Sturmian bounds for H₅⁴⁺ as a piece of the body-centred cubic lattice

Nuclei 1–5, each of charge 1, are fixed at (0,0,0), (0,0,2), (1,1,1), (2,2,0) and (2,2,2), in units of 3/√3. An electron in ℝ³, at distances r₁, …, r₅ from them, has H = −½Δ − 1/r₁ − … − 1/r₅ in atomic units. We enclose its ground energy E.

Bounds are rounded outwards (lower ones down, upper ones up), and the ratios Mv/v up for E's lower bound and down for its upper one. Gaps and percentages of −E come from the printed bounds.

The point group D₂h makes the sites within {1,2,4,5} equivalent. The table gives the distances Rᵢⱼ, the potential of the other charges Zⱼ, and ⟨H⟩ (rounded up) in each nucleus's own 1s orbital. Distances, overlaps and matrices are shown rounded, but used unrounded.
site | to 1 | to 2 | to 3 | to 4 | to 5 | Σ Zⱼ/Rᵢⱼ | 1s energy
1 | 0 | 3.46 | 3 | 4.90 | 6 | 0.993 | −1.48
3 | 3 | 3 | 0 | 3 | 3 | 1.33 | −1.82
Site 3 gives E ≤ −1.82, and merging all 5 units of charge gives E ≥ −12.5.

In the inner product of −½Δ + k²/2, k/rᵢ = Σₙ Pᵢₙ/n, where Pᵢₙ projects on the n² Sturmians of shell n about site i (hydrogen orbitals, all with exponent k). So H ≥ −k²/2 exactly when K = Σ ZᵢPᵢₙ/n is at most k (Birman–Schwinger). Past shell N, replacing 1/n by 1/(N+1) raises K and gives a lower bound on E, while replacing it by 0 gives an upper bound. As Σₙ Pᵢₙ = 1, either leaves a finite matrix.

For N = 1, K ≤ 2.5 + ½Σ ZᵢPᵢ₁, and that sum's nonzero eigenvalues are those of Mᵢⱼ = S(Rᵢⱼ)Zⱼ, with the overlap S(R) = (1+kR)e^(−kR). For a positive v, the top one lies between the least and greatest (Mv)ᵢ/vᵢ (Collatz–Wielandt). At k = 3.05, S(3) = 0.0011 and the rest are under 0.0005. With v = 1 the greatest ratio is 1.005. So K ≤ 2.5 + 1.005/2 ≤ 3.05, and E ≥ −4.65125.
For the upper bound, K ≥ Σ ZᵢPᵢ₁. At k = 1.25, S(3) = 0.112, S(3.46) = 0.070, S(4.90) = 0.016 and S(6) = 0.0047. Here are M, with its columns summed over equivalent sites, and a v:
M | 1,2,4,5 | 3 | v | Mv/v
1 | 1.090 | 0.112 | 2 | 1.258
3 | 0.447 | 1 | 3 | 1.297
So K reaches 1.258 ≥ 1.25, and E ≤ −0.78125.

More shells, with k tuned, give these bounds in interval arithmetic. Only functions invariant under D₂h are needed, as the ground state is positive.
N | functions | tail 5/(N+1) | lower | upper | gap/(−E) | time
1 | 2 | 5/2 | −4.51 | −0.79 | 200% | 10 ms
2 | 6 | 5/3 | −2.76 | −1.07 | 91% | 10 ms
3 | 15 | 5/4 | −2.13 | −1.38 | 40% | 10 ms
4 | 28 | 1 | −1.95 | −1.64 | 17% | 10 ms
6 | 76 | 5/7 | −1.879 | −1.825 | 2.9% | 20 ms
8 | 160 | 5/9 | −1.867 | −1.843 | 1.3% | 30 ms
12 | 476 | 5/13 | −1.8598 | −1.8523 | 0.40% | 0.2 s
16 | 1056 | 5/17 | −1.8583 | −1.8549 | 0.18% | 1.2 s
20 | 1980 | 5/21 | −1.8577 | −1.8558 | 0.10% | 4.8 s
From N = 12 to 20 the gap falls like N^−2.7. The upper bound passes site 3's −1.82 by N = 6. An uncertified Ritz calculation in 215 Gaussians gives −1.8569.

A cut only misprices the weight beyond it. Here, uncertified, are the N = 20 trial state's weights ⟨Pᵢₙ⟩ in percent, the Gaussians' ⟨1/rᵢ⟩ = −∂E/∂Zᵢ, and the same derivative of the N = 2 lower bound.
site | n=1 | 2 | 3 | 4 | 5 | 6 | n>6 | ⟨1/rᵢ⟩ | at N=2
1 | 3.8 | 8.4 | 21.1 | 31.4 | 20.8 | 6.6 | 7.9 | 0.354 | 0.957
3 | 59.5 | 26.6 | 8.7 | 2.9 | 1.1 | 0.2 | 1.0 | 0.941 | 1.48
So ⟨−½Δ⟩ ≈ −1.857 + 4×0.354 + 0.941 ≈ 0.50. Cutting only some sites from 12 shells to 2 drops the lower bound from −1.860 to −2.729 for {1,2,4,5} (47% of −E) and −1.873 for {3} (0.70%).

Taking one nucleus away, with the others fixed, releases its repulsion less the rise in E:
removed | N | new E | repulsion lost | net energy released
1 | 10 | [−1.557, −1.546] | [0.9927, 0.9928] | [0.681, 0.694]
3 | 16 | [−1.2641, −1.2588] | [1.3333, 1.3334] | [0.7344, 0.7417]
Losing nucleus 3 provably releases most among these.